When do the charges 5 and −6 bind the state (1,2,0)?

An electron in ℝ³ has H = −½Δ − 5/r_A + 6/r_B in atomic units, with A and B fixed R apart. In ξ = (r_A+r_B)/R and η = (r_B−r_A)/R, that state has axial angular momentum m = 0, one node in ξ and 2 nodes in η. We enclose the critical distance R* beyond which its energy E is negative.

Bounds are rounded outwards (lower ones down, upper ones up). Gaps and percentages come from the printed bounds, and the last table's shares are rounded down.

Far apart it is A's n = 4 parabolic state with n₁ = 1 and n₂ = 2, and E ≈ −25/32 + 6/R + 36/(5R²), whose first two terms cancel at R = 7.68. By scaling, a level once bound stays so as R grows. At zero energy, 2r_Ar_B·H splits into X = −∂(ξ²−1)∂ + Rξ and Y = −∂(1−η²)∂ − 11Rη. The state is bound exactly when X's second eigenvalue α and Y's third β have α + β < 0.
Put κ² = 2R and x = κ(ξ−1). Expand in Laguerre functions, f = e^(−x/2) Σ cₖLₖ(x). X is the diagonal κ(2k+1) + κ²/2 + ¼, plus D†D with D = x d/dx + ½. D†D is a sum of squares, Σ ¼[k·cₖ₋₁ − (k+1)cₖ₊₁]². On series Σ (2l+1)uₗPₗ(η) of Legendre polynomials, Y has the form Σ [(2l+1)(l²+l−11R)uₗ² + 11R(l+1)(uₗ−uₗ₊₁)²]. Dropping squares lowers every eigenvalue, setting coefficients to zero raises it, and the negative pivots of Gaussian elimination count a form's negative eigenvalues. Forms are shown rounded, but their pivots come from the exact ones.

Take κ = 3.7, so R = 6.845, and drop the squares that reach k ≥ 4 or l ≥ 12. X − 18 leaves a tail ≥ 22.3 and
−7.205c₀² + 0.195c₁² + 7.595c₂² + 15.00c₃² + 0.25c₁² + 0.25(c₀ − 2c₂)² + 0.25(2c₁ − 3c₃)²,
with the pivots −6.96 (c₀), 1.45 (c₁), 8.63 (c₂), 15.7 (c₃), so α ≥ 18. Y + 18 leaves a tail ≥ 98.7 and this matrix:
l | diagonal | to l+1 | pivot
0 | 18 | −75.30 | 18.0
1 | 60 | −150.6 | −255
2 | 120 | −225.9 | 209
3 | 210 | −301.2 | −34.2
4 | 342 | −376.5 | 2994
5 | 528 | −451.8 | 481
6 | 780 | −527.1 | 355
7 | 1110 | −602.4 | 328
8 | 1530 | −677.7 | 425
9 | 2052 | −753.0 | 971
10 | 2688 | −828.2 | 2104
11 | 2546 | – | 2220
With 2 negative pivots, β ≥ −18, so R* ≥ 6.845.

Take κ = 3.9, so R = 7.605, and zero the coefficients with k ≥ 4 or l ≥ 12. X − 22 leaves the form
−10.25c₀² − 2.445c₁² + 5.355c₂² + 13.16c₃² + 0.25c₁² + 0.25(c₀ − 2c₂)² + 0.25(2c₁ − 3c₃)² + 0.25(3c₂)² + 0.25(4c₃)²,
with the pivots −10.0 (c₀), −1.20 (c₁), 8.63 (c₂), 21.3 (c₃), so α < 22. Y + 22 leaves this matrix:
l | diagonal | to l+1 | pivot
0 | 22 | −83.66 | 22.0
1 | 72 | −167.3 | −246
2 | 140 | −251.0 | 254
3 | 238 | −334.6 | −10.2
4 | 378 | −418.3 | 11340
5 | 572 | −501.9 | 557
6 | 832 | −585.6 | 379
7 | 1170 | −669.2 | 266
8 | 1598 | −752.9 | −85.4
9 | 2128 | −836.6 | 8763
10 | 2772 | −920.2 | 2692
11 | 3542 | – | 3227
With 3 negative pivots, β < −22, so R* < 7.605.

With R tuned, longer cuts close in on R*:
Laguerre terms | Legendre terms | R* ≥ | R* < | gap/R* | time
3 | 4 | 2.75 | none | – | 5 ms
3 | 6 | 5.2 | 21.2 | 222% | 5 ms
3 | 8 | 6.32 | 7.73 | 20% | 5 ms
3 | 10 | 6.96 | 7.24 | 3.9% | 6 ms
4 | 12 | 7.1933 | 7.1995 | 0.086% | 7 ms
6 | 12 | 7.19814 | 7.19885 | 0.0099% | 9 ms
9 | 14 | 7.1987197 | 7.1987279 | 0.00011% | 10 ms
13 | 14 | 7.1987255 | 7.1987268 | 1.8×10⁻⁵% | 20 ms
The estimate 7.68 was 6.7% too large.

Past 7.20, separation at E < 0 encloses the energy:
R | E | share of −25/32, at least | large-R series
7.9 | [−0.0429, −0.0428] | 5.4% | 0.0936
9.4 | [−0.135, −0.134] | 17% | −0.0615
12 | [−0.262, −0.261] | 33% | −0.231
14 | [−0.334, −0.333] | 42% | −0.316
22 | [−0.497, −0.496] | 63% | −0.494
36 | [−0.610, −0.609] | 77% | −0.609